Jaynes–Cummings–Hubbard model on the square lattice at filling 1

Each site of the infinite square lattice holds any number of photons a, and one two-level atom with lowering operator σ, so that n = a†a + σ†σ counts excitations. A site has 4 neighbours.
H = −Σ_⟨ij⟩ K_ij + Σ u_i, with K_ij = a_i†a_j + h.c. and u = −10(a†σ + σ†a).
Bound e, the lowest energy per site at mean density ⟨n⟩ = 1.

Bounds and percentage ranges are rounded outwards (lower ends down, upper ends up). Gaps and other percentages come from the printed numbers.

Anderson's bound writes H as a sum of overlapping cluster Hamiltonians h, each at least its lowest level. A chemical potential handles the density: replacing u by v = u + 9n shifts e by 9. Each h conserves N = Σ n, so small N can be diagonalized (levels at or near the minimum are rounded down, to certified floors). For the tail of large N, h is bounded by a sum of one-site floors, since ±K_ij ≤ n_i + n_j, and a tangent to the lower polariton, −10√n, gives u ≥ −15/2 − (10/3)n.
A bond has h = −K₁₂ + ¼(v₁ + v₂). On |σ, σ⟩, |a, σ⟩, |a, a⟩, |aσ, 0⟩, |a², 0⟩ (symmetrized) it is [9/2, −(5/2)√2, 0, 0, 0; −(5/2)√2, 9/2, −(5/2)√2, −1, 0; 0, −(5/2)√2, 9/2, 0, −2; 0, −1, 0, 9/2, −(5/2)√2; 0, 0, −2, −(5/2)√2, 9/2]. For N = 0…6 the lowest levels are 0, −0.8, −1.2334, −1.167, −0.896, −0.502, −0.021. For whole n the floor is (5/12)n − 1.875 ≥ 0.41n − 1.875 on each end, so h ≥ 0.41N − 3.75, which is at least −0.88 from N = 7 on. So e ≥ −9 + 2 × (−1.2334) ≥ −11.467.

For the star of bonds around a site, let h be 0.56u + 5.27n at the centre, plus the mean of 0.44u + 4.55n − 2K over its 4 neighbours. For N = 0…8 the lowest levels are 0, −0.747, −1.046, −1.236, −1.334, −1.3359, −1.233, −1.049, −0.804, and none is below −0.513 from there to N = 22. For whole n the floor is (421/300)n − 4.2 ≥ 0.27n − 4.2 on the centre and (13/48)n − 0.825 ≥ 0.27n − 0.825 on each of 4 tips, so h ≥ 0.27N − 7.5, which is at least −1.29 from N = 23 on. The stars add up to H with u replaced by u + 9.82n, so e ≥ −9.82 − 1.3359 ≥ −11.156.

Trial states bound e from above. The best Gutzwiller product of one-site states that was found has probabilities P(0), P(1), … ≈ 0.220, 0.586, 0.170, 0.022, 0.002, <0.001, … with |⟨a⟩| = 0.77 and |⟨σ⟩| = 0.43. From its unrounded amplitudes, on-site energy −8.601 and hopping −2.384 give e ≤ −10.985. Products of clusters of 2 sites, holding 1/4 of the bonds, give −10.994. Those of 3 sites, holding 1/3 of the bonds, give −10.997.

In the table, a cluster's bonds first have equal weights within a class, each with its share of its ends. Then each u, n and bond gets its own weight. The chemical potential is optimized for every entry. Sectors up to the listed N are certified one by one, on symmetric states, which hold the lowest level by Perron–Frobenius. Gaps from the reweighted bounds to −10.997 are relative to T = 2.37, the size of the hopping energy in the cluster product.
clusters | sites | N ≤ | states in the largest sector | e ≥ (equal) | e ≥ (reweighted) | gap | seconds
bonds | 2 | 18 | 37 | −11.467 | −11.467 | 20% | 0.04
pairs of adjacent bonds | 3 | 11 | 254 | −11.299 | −11.291 | 12% | 0.3
4-rings | 4 | 14 | 1033 | −11.217 | −11.217 | 9.3% | 0.3
stars | 5 | 22 | 17006 | −11.161 | −11.156 | 6.7% | 5

Once averaged over the lattice's symmetries, a state has the same ⟨n⟩, ⟨u⟩ and ⟨K⟩ throughout each class, and reweighting exploits that. The optimum of the equally weighted stars has these uncertified averages:
part | averages | its best share of the class's u or K
α: 1 site of degree 4 | ⟨n⟩ = 1.00, ⟨u⟩ = −8.74 | 0.56
β: 4 sites of degree 1 | ⟨n⟩ = 1.00, ⟨u⟩ = −8.90 | 0.44
4 bonds α–β | ⟨K⟩ = 1.17 | 1.00
After reweighting, ⟨u⟩ = −8.80 on sites and ⟨K⟩ = 1.18 on bonds. Leaving the weights of n or of u unoptimized gives −11.159 or −11.161. With all weights free, also making equivalent sites agree on every P(n) up to n = 4 gives −11.155. At the reweighted optimum (−11.156) the 5-site cluster has N = 5, and P(n) ≈ 0.189, 0.636, 0.161, 0.013, 0.001, <0.001, … on a site of degree 4, against 0.216, 0.592, 0.169, 0.021, 0.002, <0.001, … in the cluster product. Thus −11.155 ≤ e ≤ −10.997, and the Gutzwiller bound is too high by 0.50% to 7.2% of T.

With the hopping scaled by s, using reweighted 4-rings:
s | e ≥ | Gutzwiller e ≤
1/4 | −10.066 | −10.000
1/2 | −10.286 | −10.052
3/4 | −10.684 | −10.437
5/4 | −11.832 | −11.614
3/2 | −12.498 | −12.292
2 | −13.927 | −13.746
As e is concave in s, the true hopping energy at s = 1 is at least (−13.927 + 10.997)/1 = −2.93 and at most (−10.997 + 10.286)/0.5 = −1.422.